Raising a lower bound with T1 and T2 operators, a few at a time: 6 electrons in 5 orbitals of [CH₂=CHCH₂···H···Cl]⁻ with H1 2.38 Å from C2 and 1.28 Å from Cl

The reacting complex [CH₂=CHCH₂···H···Cl]⁻, with H1 2.38 Å from C2 and 1.28 Å from Cl, in a straight line. Bond lengths in Å: C3–C4 1.32. We keep 6 electrons in 5 localized RHF/6-31G* orbitals, and freeze the other 36. Filled in the mean field: 1 = σ(H1–Cl), 2 = sp(C2), 3 = π(C3–C4). Empty: 4 = π*(C3–C4), 5 = σ*(H1–Cl).

Let a_p and b_p remove an up and a down electron from orbital p, and E_pq = a_p†a_q + b_p†b_q. Then H = Σ h_pq E_pq + ½ Σ (pq|rs) (E_pq E_rs − δ_qr E_ps) is defined by these rounded integrals, with h_pq = h_qp and (pq|rs) = (qp|rs) = (rs|pq). Any others are set to zero. That can drop small repulsion integrals, apart from their mean field, which we add to h. With that and the rounding, this H is only a model of the active space. Energies are in millihartree.
h11 = −2005, h22 = −1510, h33 = −1322, h44 = −1074, h55 = −1210, h12 = −59, h13 = 16, h14 = 1, h15 = −118, h23 = −65, h24 = 38, h25 = −1, h34 = −92, h35 = 16, h45 = 4
(11|11) = 670, (11|22) = 226, (11|33) = 123, (11|44) = 138, (11|55) = 553, (22|22) = 507, (22|33) = 227, (22|44) = 287, (22|55) = 278, (33|33) = 459, (33|44) = 440, (33|55) = 138, (44|44) = 484, (44|55) = 159, (55|55) = 548
(12|12) = 5, (15|15) = 127, (23|23) = 8, (24|24) = 37, (25|25) = 38, (34|34) = 117, (45|45) = 4
(11|12) = 2, (11|13) = −5, (11|14) = 6, (11|23) = −3, (11|24) = −20, (11|25) = 70, (11|34) = 15, (11|35) = −15, (11|45) = −4, (22|12) = 6, (22|13) = −3, (22|15) = 47, (22|23) = 4, (22|24) = −72, (22|25) = −66, (22|34) = 46, (22|35) = −2, (22|45) = 26, (33|13) = 3, (33|14) = −5, (33|15) = 14, (33|23) = 3, (33|24) = 50, (33|25) = −24, (33|34) = −26, (33|35) = 13, (33|45) = −8, (44|14) = −4, (44|15) = 19, (44|23) = 17, (44|24) = 45, (44|25) = −36, (44|34) = 36, (44|35) = 9, (44|45) = −2, (55|12) = 15, (55|13) = −6, (55|14) = 3, (55|15) = 69, (55|23) = −3, (55|24) = −30, (55|25) = 59, (55|34) = 20, (55|35) = −15
(12|15) = 23, (12|25) = 5, (13|15) = −4, (13|34) = −2, (14|15) = −3, (15|24) = −7, (15|25) = 8, (15|34) = 4, (15|35) = −3, (15|45) = 2, (23|24) = 6, (23|25) = −2, (23|34) = 27, (24|25) = 14, (24|34) = 2, (24|35) = 2, (24|45) = −10, (25|34) = −6, (25|35) = −4, (25|45) = −9, (34|35) = −7, (34|45) = 6

E₀ is the lowest energy of this finite-basis H for 6 electrons with total spin 0. ⟨H⟩ is linear in the moments γ_pq = ⟨E_pq⟩ and Γ(pq|rs) = ⟨E_pq E_rs⟩ − δ_qr γ_ps, the spin-free one- and two-electron reduced density matrices (RDMs). As H is real, we can take the state to be real, with γ_pq = γ_qp and Γ(pq|rs) = Γ(rs|pq) = Γ(qp|sr). Minimizing ⟨H⟩ over all values of the moments that meet a chosen set of necessary conditions is a semidefinite program, and gives a lower bound (the variational 2-RDM method, or bootstrap).

Our operators are the excitations E_pq, the triplet excitations M_pq = √6 b_p†a_q, the singlet pairs S_pq = b_q a_p + b_p a_q, the triplet pairs T_pq = √6 a_q a_p, the hole pairs S† and T†, and c_p = √2 a_p and c†. The square roots only clear fractions. Averaging a state over all directions of its spin leaves γ and Γ unchanged, so we always do so, for trial states too. Then γ and Γ determine the averages of our operators' products, through ⟨a_p†a_q⟩ = γ_pq/2, ⟨a_p†b_r†b_s a_q⟩ = [2Γ(pq|rs) + Γ(ps|rq)]/6 and ⟨a_p†a_r†a_s a_q⟩ = [Γ(pq|rs) − Γ(ps|rq)]/6, and the same with a and b exchanged.

The N-representability conditions that we impose are:
- Sum rules, two for the number of electrons and one for the total spin: Σ γ_pp = 6, Σ_r Γ(pq|rr) = 5γ_pq and Σ_r Γ(pr|rq) = −γ_pq.
- The square O†O has ⟨O†O⟩ ≥ 0 for every real combination O of the operators in a chosen basis, so that their moment matrix ⟨A†B⟩ is positive semidefinite. It has a block for each type of operator, and the constant 1 counts as type E. Complete blocks give the P (S, T), Q (S†, T†) and G (E, M) conditions.

For a cubic operator O, the three-body terms cancel in the anticommutator {O†, O} = O†O + OO†, which we take as its square. So ⟨{O†, O}⟩ ≥ 0 is one more condition on the same moments (Erdahl). Cubic operators in the basis get blocks of their own, with entries ⟨{A†, B}⟩. The blocks Ec and Ma hold the products E_pq c_r (spin 1/2) and M_pq a_r (spin 3/2), and if complete they give the T2 condition. Sc and Ta hold S_pq c_r (spin 1/2) and T_pq a_r (spin 3/2), and give T1. Not all are independent, as S_pq c_r + S_qr c_p + S_rp c_q = 0. As in the T2′ condition, block Ec can also take linear operators L′ and L″, through ⟨(O + L′)†(O + L′) + (O + L″)(O + L″)†⟩ ≥ 0.

This H is small enough to diagonalize, so we do that first. To make a trial state, we take the main kets of the exact lowest state, and optimize and round their amplitudes. This trial state, which we don't normalize, gives an upper bound. In its kets, pq creates the singlet pair a_p†b_q† + a_q†b_p†, and pp creates a_p†b_p†.
ψ = 1000|11 22 33⟩ − 154|11 22 44⟩ − 76|22 33 55⟩ − 31|11 33 44⟩ − 28|11 33 55⟩ + 23|11 22 34⟩ − 17|11 33 45⟩ + 13|11 22 45⟩ + 11|22 44 55⟩ − 6|11 23 44⟩ + 6|11 25 34⟩ + 6|15 22 33⟩ − 5|11 23 55⟩ + 5|11 44 55⟩ + 5|15 24 33⟩ + 4|12 33 55⟩ − 3|11 22 35⟩ + 3|11 25 33⟩ − 3|11 25 44⟩ − 3|15 22 34⟩ + 3|22 33 45⟩ + 3|33 44 55⟩ − 2|11 24 35⟩ + 2|11 24 55⟩ − 2|11 34 55⟩ − 2|13 22 55⟩ + |11 35 44⟩ − |12 33 44⟩ − |15 33 44⟩ − |22 34 55⟩
Its energy is U ≈ −5791.119, and its correlation energy, counted from its first ket, is 31. The orbitals hold 1.99, 1.99, 1.95, 0.05 and 0.01 electrons, each rounded separately. By the gap we mean U minus the lower bound, and by a gain or loss a rise or fall of the lower bound. We also use E₀ to judge our progress and decide when to stop.

We start with every linear and quadratic operator in the basis. The bound is then −5792.058.

At each step we look for single operators or small groups that would rule out the current minimizer, and shortlist them, mainly by cheap estimates that use ψ. We try each candidate by solving again, and keep the one that raises the bound most per operator. Those that we show or work through are picked afterwards: the winner, and a sample that favours large gains and violations. Choices are made before rounding, and ties or very near ties are broken arbitrarily. Gains, losses and computed bounds follow from the rounded gaps, so a very small gain or loss shows as zero. Moments, matrix entries, weights and other diagnostics are each rounded from unrounded values, so they can disagree in the last digits, or show as zero when small. Numbers are computed in floating point unless they are called proved. Proved bounds are rounded outwards, and the windows between them come from the printed numbers, as do percentages. By the minimizer we mean the optimal moments, taken near their analytic centre if they aren't unique.

In tables, O combines the new operators, and perhaps some already in the basis, so that its square has a negative average at the minimizer.

Step 1, showing only what we keep:
step | gap | add | O | ⟨{O†, O}⟩ | in ψ | gain
1 | 0.939 | S11c2, S33c2, S44c2, S55c2 | S44c2 − 0.9 S55c2 + 0.16 S33c2 − 0.1 S11c2 | −0.033 | 0.0089 | 0.506

Step 2. The gap is 0.433. We try 62 candidates, and show 4.
Gains from some candidates: M22a4, M23a4 and M43a4 → 0.006; S14c5 → 0.008; S24c3, S44c3 and S45c3 → 0.033; S45c2 → 0.007.
A larger group can help where its members can't. So when progress is slow, we may also add many of a block's operators at once, and repeatedly drop those that the certificate needs least. Of the groups along the way that are small enough for one step (never over 14) and keep over 15% of the gain that the pruning starts with, we take the one that gains most per operator. Blocks that are hardly violated or lack fewer than four operators are left out. A dash means that the operators added gain too little to be worth pruning, or that pruning left no such group. In block Ec the pruning starts from only 64 of the missing operators.
block | lowest eigenvalue if complete | missing operators | gain from all | group left by pruning | its gain | per operator
Ec | −0.0061 | 135 | 0.409 | – | – | –
Ma | −0.0073 | 50 | 0.358 | M21a4, M21a5, M22a5, M23a4, M23a5, M31a4, M32a4, M33a5, M34a5, M42a5, M44a5, M51a2, M52a3, M52a5 | 0.109 | 0.0078
Sc | −0.0072 | 46 | 0.331 | S22c1, S25c1, S35c1, S55c1 | 0.072 | 0.018
We keep S22c1, S25c1, S35c1 and S55c1.

The dual solution is a certificate: it writes ⟨H⟩ as the bound plus nonnegative terms, such as weighted squares. A term's slack is its value in ψ, so the slacks add up to the gap and show where the bound, or ψ, falls short. In a tight certificate, an operator's square can therefore have a large weight only if the operator nearly annihilates ψ. A certificate's split into squares isn't unique, so squares that we quote in different places can come from different splits.

Step 3. The gap is 0.361. We try 63 candidates, and show 7.
Terms with most slack, taking at most one from each block: the square of E24 − 0.64 E15 + 0.31 E33 − 0.43 + … with weight 70 has 0.06; the square of M24 − 0.48 M44 + 0.43 M55 + 0.29 M34 + … with weight 20 has 0.05; the square of S15† + 0.91 S34† + 0.78 S24† − 0.59 S22† + … with weight 35 has 0.040.
Gains from some candidates: M22a4, M23a4 and M43a4 → 0.008; S22c4, S33c4 and S34c2 → 0.022; S23c1 → 0.011; S24c3, S44c3 and S45c3 → 0.027; S44c3 → 0.005; S45c2 → 0.006; S45c3 → 0.001.
We again add many operators at once and prune them. In block Ec the pruning starts from only 64 of the missing operators.
block | lowest eigenvalue if complete | missing operators | gain from all | group left by pruning | its gain | per operator
Ec | −0.0049 | 135 | 0.337 | – | – | –
Ma | −0.0058 | 50 | 0.293 | M12a5, M21a4, M22a5, M23a4, M23a5, M24a5, M32a3, M32a4, M34a5, M44a5, M52a3, M52a4, M52a5, M54a5 | 0.105 | 0.0075
Sc | −0.0060 | 42 | 0.259 | S22c3, S24c3, S44c3 | 0.060 | 0.020
We keep S22c3, S24c3 and S44c3.

Step 4. The gap is 0.301. We try 45 candidates, and show 5.
Gains from some candidates: M22a4 and M23a4 → 0.000; S15c2 → 0.008; S45c2 → 0.011; S45c3 → 0.003; S55c4 → 0.002.
We again add many operators at once and prune them. In block Ec the pruning starts from only 64 of the missing operators.
block | lowest eigenvalue if complete | missing operators | gain from all | group left by pruning | its gain | per operator
Ec | −0.0039 | 135 | 0.277 | – | – | –
Ma | −0.0049 | 50 | 0.243 | M14a5, M24a5, M42a3, M42a4, M42a5, M52a4, M52a5 | 0.048 | 0.0069
Sc | −0.0049 | 39 | 0.199 | S33c1, S45c1 | 0.030 | 0.015
We keep S33c1 and S45c1.

Step 5, showing only what we keep:
step | gap | add | O | ⟨{O†, O}⟩ | in ψ | gain
5 | 0.271 | S14c3, S24c1 | S45c1 − 0.5 S25c1 − 0.3 S14c3 − 0.1 S24c1 + 0.02 S22c1 − 0.02 S33c1 | −0.00089 | 0.0011 | 0.024

Step 6. The gap is 0.247. We try 41 candidates, and show 4.
Gains from some candidates: M11a4, M12a4, M21a4, M21a5 and M22a5 → 0.001; S13c2 → 0.004; S15c4, S23c4, S33c4, S34c1 and S35c4 → 0.044; S34c1 → 0.002.
We again add many operators at once and prune them. In block Ec the pruning starts from only 64 of the missing operators.
block | lowest eigenvalue if complete | missing operators | gain from all | group left by pruning | its gain | per operator
Ec | −0.0029 | 135 | 0.223 | – | – | –
Ma | −0.0032 | 50 | 0.190 | M11a2, M11a4, M12a5, M22a3, M22a4, M23a4, M23a5, M24a5, M32a5, M42a3, M52a3, M52a4, M52a5, M54a5 | 0.034 | 0.0024
Sc | −0.0029 | 35 | 0.145 | S15c4, S22c4, S33c4, S34c2 | 0.036 | 0.0090
We keep S15c4, S22c4, S33c4 and S34c2.
Along the way we also measured S33c4 and S34c2 together. They would have gained slightly more per operator than our choice, but we passed them over for gaining too little in all.

Step 7, showing only what we keep:
step | gap | add | O | ⟨{O†, O}⟩ | in ψ | gain
7 | 0.211 | S35c4 | S35c4 + 0.6 S24c3 − 0.6 S34c2 + 0.4 S44c3 − 0.2 S44c2 | −0.0010 | 0.0015 | 0.013

Step 8. The gap is 0.198. We try 33 candidates.
Terms with most slack: the square of E24 − 0.99 E15 − 0.83 E34 − 0.51 + … with weight 56 has 0.031; the square of S55 + 0.68 S44 + 0.1 S33 + 0.08 S15 + … with weight 64 has 0.024; the square of S25c1 + 0.88 S55c1 − 0.67 S55c2 − 0.64 S15c4 + … with weight 12 has 0.024.
As a check, we then solve for each operator not yet in block Sc, with these gains: S11c3 → 0.003; S11c4 → 0.000; S11c5 → 0.002; S12c3 → 0.003; S12c4 → 0.001; S12c5 → 0.008; S13c2 → 0.003; S13c4 → 0.003; S13c5 → 0.002; S14c2 → 0.001; S14c5 → 0.000; S15c2 → 0.008; S15c3 → 0.002; S22c5 → 0.000; S23c1 → 0.004; S23c4 → 0.000; S23c5 → 0.002; S24c5 → 0.002; S25c3 → 0.001; S25c4 → 0.004; S33c5 → 0.001; S34c1 → 0.003; S34c5 → 0.001; S35c2 → 0.003; S44c1 → 0.002; S44c5 → 0.003; S45c2 → 0.002; S45c3 → 0.001; S55c3 → 0.005; S55c4 → 0.002.
The best of these is also the best of our candidates. We keep S12c5, which takes three electrons from σ(H1–Cl), sp(C2) and σ*(H1–Cl). Since S12c5 takes an electron from the nearly empty σ*(H1–Cl), and its adjoint puts an electron into the nearly full sp(C2), both nearly annihilate ψ, and its square averages to only 0.0014 there. The new certificate has S12c5 in the square of S34c2 − 0.63 S45c1 − 0.57 S12c5 + 0.41 S55c1 + …, with weight 27, and its cross terms with S12c5 supply 25 of the coefficient 140 of Γ(11|25) in ⟨H⟩.

Step 9. The gap is 0.190. We try 31 candidates, and show 3.
Slack in each block or other part of the certificate, leaving out any that rounds to zero: E 0.060, M 0.012, S 0.025, S† 0.021, T† 0.017, Sc 0.055.
add | O | ⟨{O†, O}⟩ | in ψ | gain
S11c5, S12c4, S22c5 | S12c5 − 0.1 S11c5 + 0.1 S22c5 + 0.1 S35c1 + 0.08 S12c4 − 0.04 S55c2 | −0.00011 | 0.00043 | 0.021
S12c4 | (no short one found with round coefficients and a sizeable violation) | – | – | 0.008
S34c1 | S35c1 − S45c1 − 0.8 S34c1 + 0.17 S24c1 + 0.035 S33c1 − 0.016 S22c1 | −0.00012 | 0.0021 | 0.001
We keep S12c4, which takes three electrons from σ(H1–Cl), sp(C2) and π*(C3–C4). Since S12c4 takes an electron from the nearly empty π*(C3–C4), and its adjoint puts an electron into the nearly full sp(C2), both nearly annihilate ψ, and its square averages to only 0.10 there.

Step 10. The gap is 0.182. We try 30 candidates, and show 7.
Gains from some candidates: S11c5, S15c3 and S22c5 → 0.018; S13c5 → 0.003; S22c5 → 0.006; S34c1 → 0.002; S34c5 → 0.004; S44c1 and S45c2 → 0.011; S55c3 → 0.003.
We again add many operators at once and prune them. In block Ec the pruning starts from only 64 of the missing operators.
block | lowest eigenvalue if complete | missing operators | gain from all | group left by pruning | its gain | per operator
Ec | −0.0019 | 135 | 0.158 | – | – | –
Ma | −0.0020 | 50 | 0.131 | M11a4, M21a4, M21a5, M22a4, M23a4, M23a5, M24a5, M41a2, M42a3, M51a2, M51a3, M52a3, M52a4, M54a5 | 0.021 | 0.0015
Sc | −0.0015 | 28 | 0.080 | S11c5, S22c5 | 0.013 | 0.0065
We keep S11c5 and S22c5.

Step 11. The gap is 0.169. We try 30 candidates, and show 6.
Gains from some candidates: M11a2, M11a3 and M11a5 → 0.000; M11a3, M11a5 and M51a5 → 0.000; S11c4 → 0.004; S13c5 → 0.005; S15c3 → 0.005; S24c5, S34c1 and S44c1 → 0.014.
We again add many operators at once and prune them. In block Ec the pruning starts from only 64 of the missing operators.
block | lowest eigenvalue if complete | missing operators | gain from all | group left by pruning | its gain | per operator
Ec | −0.0017 | 135 | 0.145 | – | – | –
Ma | −0.0018 | 50 | 0.118 | – | – | –
Sc | −0.0015 | 26 | 0.067 | S15c3, S25c4, S44c1 | 0.016 | 0.0053
We keep S15c3, S25c4 and S44c1.

Step 12. The gap is 0.153. We try 23 candidates, and show 1.
add | O | ⟨{O†, O}⟩ | in ψ | gain
S34c5, S44c5 | (no short one found with round coefficients and a sizeable violation) | – | – | 0.014
We keep S34c5 and S44c5. To see why S34c5 and S44c5 go together, note that (S34c5)†|11 22 34⟩ = −(S44c5)†|11 22 33⟩. These kets have amplitudes 23 and 1000 in ψ, so they cancel in the adjoint of S34c5 + 0.023 S44c5. Its square averages to 0.0020 in ψ, against 0.0061 for S34c5 alone.

Step 13. The gap is 0.139. We try 17 candidates, and show 2.
add | O | ⟨{O†, O}⟩ | in ψ | gain
S24c5 | (no short one found with round coefficients and a sizeable violation) | – | – | 0.008
S45c2 | S44c3 − 0.9 S34c2 − 0.5 S45c2 − 0.22 S44c2 − 0.1 S33c4 + 0.03 S22c3 | −0.00013 | 0.00056 | 0.008
We keep S24c5, which takes three electrons from sp(C2), π*(C3–C4) and σ*(H1–Cl).

Step 14. The gap is 0.131. We try 15 candidates, and show 1.
Terms with most slack: the square of E15 − 0.83 E24 + 0.81 E34 + 0.41 + … with weight 62 has 0.022; the square of S55 + 0.6 S44 + 0.09 S33 + 0.08 S15 + … with weight 69 has 0.020; the square of S34c2 − 0.78 S12c5 + 0.44 S45c1 + 0.36 S33c4 + … with weight 40 has 0.014.
add | O | ⟨{O†, O}⟩ | in ψ | gain
S13c2 | (no short one found with round coefficients and a sizeable violation) | – | – | 0.006
We keep S13c2, which takes three electrons from σ(H1–Cl), sp(C2) and π(C3–C4).

Step 15. The gap is 0.125. We try 14 candidates, and show 1.
add | O | ⟨{O†, O}⟩ | in ψ | gain
S11c4 | (no short one found with round coefficients and a sizeable violation) | – | – | 0.004
We keep S11c4, which takes three electrons from σ(H1–Cl) and π*(C3–C4).

Step 16. The gap is 0.121. We try 13 candidates, and show 1.
Slack by part: E 0.035, M 0.007, S 0.020, S† 0.014, T† 0.008, Sc 0.037.
add | O | ⟨{O†, O}⟩ | in ψ | gain
S25c3 | (no short one found with round coefficients and a sizeable violation) | – | – | 0.004
We keep S25c3, which takes three electrons from sp(C2), π(C3–C4) and σ*(H1–Cl).

Step 17. The gap is 0.117. We try 10 candidates, and show 1.
add | O | ⟨{O†, O}⟩ | in ψ | gain
S13c4 | (no short one found with round coefficients and a sizeable violation) | – | – | 0.003
We keep S13c4, which takes three electrons from σ(H1–Cl), π(C3–C4) and π*(C3–C4). The new certificate has S13c4 in the square of S45c1 − 0.41 S44c3 + 0.41 S15c4 − 0.17 S13c4 + …, with weight 42.

Step 18. The gap is 0.114. We try 11 candidates, and show 4.
Gains from some candidates: S11c3 → 0.001; S12c3 → 0.002; S23c5 → 0.002; S35c2 → 0.002.
We again add many operators at once and prune them. In block Ec the pruning starts from only 64 of the missing operators.
block | lowest eigenvalue if complete | missing operators | gain from all | group left by pruning | its gain | per operator
Ec | −0.0010 | 135 | 0.090 | – | – | –
Ma | −0.00075 | 50 | 0.070 | M11a4, M12a5, M14a5, M22a4, M23a4, M23a5, M24a5, M32a4, M42a3, M51a3, M52a3, M52a4, M53a5, M54a5 | 0.012 | 0.0009
Sc | −0.00030 | 16 | 0.012 | S11c3, S23c1, S33c5, S35c2, S55c3 | 0.011 | 0.0022
We keep S11c3, S23c1, S33c5, S35c2 and S55c3.

Step 19, showing only what we keep:
step | gap | add | O | ⟨{O†, O}⟩ | in ψ | gain
19 | 0.103 | S55c4 | (no short one found with round coefficients and a sizeable violation) | – | – | 0.001

At step 19 we also tried adding many operators at once and pruning them, but got no better small group. With 40 operators added, the bound is −5791.221 and the gap is 0.102. We stop here, because we find no single operator or small group that rules out the minimizer. Adding many operators at once and pruning them gives no useful small group either.

Gains from completing one block: Ec → 0.078; Ma → 0.062; Sc → 0.000; Ta → 0.000.
Completing every cubic block would leave a gap of 0.024.

To see which of the first 18 choices still matter, we take each out of the final basis in turn:
operators | gain when added | loss if removed now
S11c2, S33c2, S44c2, S55c2 | 0.506 | 0.120
S22c1, S25c1, S35c1, S55c1 | 0.072 | 0.056
S22c3, S24c3, S44c3 | 0.060 | 0.044
S33c1, S45c1 | 0.030 | 0.019
S14c3, S24c1 | 0.024 | 0.014
S15c4, S22c4, S33c4, S34c2 | 0.036 | 0.057
S35c4 | 0.013 | 0.007
S12c5 | 0.008 | 0.015
S12c4 | 0.008 | 0.010
S11c5, S22c5 | 0.013 | 0.014
S15c3, S25c4, S44c1 | 0.016 | 0.018
S34c5, S44c5 | 0.014 | 0.008
S24c5 | 0.008 | 0.001
S13c2 | 0.006 | 0.002
S11c4 | 0.004 | 0.003
S25c3 | 0.004 | 0.005
S13c4 | 0.003 | 0.005
S11c3, S23c1, S33c5, S35c2, S55c3 | 0.011 | 0.011

The sum-of-squares certificate for the conditions that we chose, rounded to rational numbers and verified in exact arithmetic, proves E₀ ≥ −5791.221. These are some of its main squares:
weight | operator | slack
66 | S12c5 + 0.49 S25c1 + 0.4 S24c3 − 0.36 S34c2 + … | 0.008
47 | S34c2 + 0.49 S25c1 + 0.45 S24c3 − 0.38 S45c1 + … | 0.004
39 | S45c1 + 0.52 S15c4 + 0.39 S24c3 − 0.31 S13c4 + … | 0.005
26 | S44c3 − 0.65 S25c1 + 0.65 S24c3 − 0.46 S55c1 + … | 0.007
21 | S44c2 − 0.82 S55c2 − 0.7 S15c4 − 0.27 S35c4 + … | 0.006
18 | S34c5 − 0.41 S55c1 + 0.37 S55c2 + 0.35 S35c4 + … | 0.003

With the trial state, we have proved −5791.221 ≤ E₀ ≤ −5791.119, a window of 0.102, or 0.33% of ψ's correlation energy. Our earlier diagonalization gave E₀ ≈ −5791.143, so the lower bound is off by 0.078 and the upper by 0.024.